An electron in a ring with a magnetic field: local-energy bounds

In effective atomic units, H = ½(−i∇ + A)² acts in the 2D continuum region 2 < r < 6, with ψ = 0 on both walls. The vector potential A_φ = 0.125r describes a uniform field B = 0.25. States go as e^(imφ). Bound E, the second level with m = −1, from both sides. Levels are counted within that sector.

Bounds, including intermediate ones, are rounded outwards (lower ones down, upper ones up). Gaps and shortfalls come from the printed numbers.

Here ½(m/r + A_φ)² = 0.5/r² − 0.125 + 0.0078125r². Since −0.125 + 0.0078125r² ≥ −0.0939, and the second level without it is at least 1.263, E ≥ 1.169.

Put r = 2 + 4x and write the radial function as f(x). On 0 < x < 1,
  Hf = [−(1 + 4x + 4x²)f″ − (2 + 4x)f′ + (1 − 8x + 8x² + 32x³ + 16x⁴)f]/(32 + 128x + 128x²).
The boundary conditions are f(0) = 0 and f(1) = 0. Any such f with one simple node and a bounded local energy e = Hf/f is the second eigenfunction of H − e, with eigenvalue 0, so E lies between the extremes of e. The node is put at x = 1/2. For e to stay finite, f needs f″(0) = −2f′(0), f″(1) = −(2/3)f′(1) and f″(1/2) = −f′(1/2).

The simplest choice is f = 67x − 67x² − 490x³ + 994x⁴ − 624x⁵ + 120x⁶ = x(1 − x)(1 − 2x)(67 + 134x − 222x² + 60x³). Then e = (3543 + 13870x + 9562x² − 3588x³ + 3104x⁴ − 4480x⁵ − 1632x⁶ + 960x⁷)/(2144 + 12864x + 18624x² − 9344x³ − 20736x⁴ + 7680x⁵), which is least near x = 0.45 and greatest at x = 1, so 1.126 ≤ E ≤ 1.900.

Degree 7 allows:
  f = x(1 − x)(1 − 2x)(16 + 32x − 27x² − 40x³ + 28x⁴) = 16x − 16x² − 91x³ + 105x⁴ + 94x⁵ − 164x⁶ + 56x⁷,
  f′ = 16 − 32x − 273x² + 420x³ + 470x⁴ − 984x⁵ + 392x⁶,
  f″ = −32 − 546x + 1260x² + 1880x³ − 4920x⁴ + 2352x⁵,
  (32 + 128x + 128x²)·Hf = 690x + 1582x² − 4319x³ − 9043x⁴ + 8166x⁵ + 10180x⁶ − 6952x⁷ + 2928x⁸ − 3296x⁹ − 832x¹⁰ + 896x¹¹,
  e = (690 + 3652x + 5257x² − 576x³ − 4076x⁴ − 896x⁵ − 1488x⁶ + 256x⁷ + 448x⁸)/(512 + 3072x + 5280x² − 640x³ − 7680x⁴ − 1536x⁵ + 3584x⁶).
Expand both polynomials in x^j(1 − x)^(8 − j):
j | numerator | denominator | ratio
0 | 690 | 512 | 1.348
1 | 9172 | 7168 | 1.280
2 | 50141 | 41120 | 1.219
3 | 146298 | 124224 | 1.178
4 | 248019 | 211680 | 1.172
5 | 248640 | 203136 | 1.224
6 | 140475 | 104544 | 1.344
7 | 38034 | 25920 | 1.467
8 | 3267 | 2592 | 1.260
The denominators are positive, so f has no other zero and e is a weighted mean of the ratios. Rows 4 and 7, rounded outwards, prove 1.171 ≤ E ≤ 1.468. Subdivision sharpens that to 1.205 ≤ E ≤ 1.361, with e least near x = 0.34.

The next level in the sector is Δ ≈ 1.54 higher. Polynomials that share a numerical solution's node, near x = 0.4903, are fitted to flatten e about its energy. Checked exactly, they give:
degree | lower | upper | gap/Δ | seconds
8 | 1.252 | 1.287 | 0.023 | 0.02
10 | 1.2715 | 1.2732 | 0.0011 | 0.02
12 | 1.272345 | 1.272359 | 9.1e-6 | 0.03
14 | 1.2723519 | 1.2723531 | 7.8e-7 | 0.04

At E ≈ 1.2724 the eigenfunction's series begins x − x² − 5.29x³ + 3.62x⁴ + 10.7x⁵, and f/16 begins x − x² − 5.69x³ + 6.56x⁴ + 5.88x⁵. The printed f of degree 7 has ⟨r⟩ ≈ 3.991, against 4.016 for the eigenfunction (both uncertified). Its bounds are 0.10 Δ apart, while its mean energy is only 4.1e-4 Δ below E (from unrounded values). With the node held at 1/2, the fit of degree 14 gives only 1.20 ≤ E ≤ 1.34, a gap of 0.091 Δ. The comparison bound falls short of the best upper bound by 0.067 Δ (potential's minimum).

Local-energy bounds on the same level with ∂ψ/∂r = −σψ at r = 6:
σ | lower | upper
0 | 0.7179 | 0.7180
0.2 | 0.7715 | 0.7716
2 | 1.0471 | 1.0472
∞ (ψ = 0) | 1.2723 | 1.2724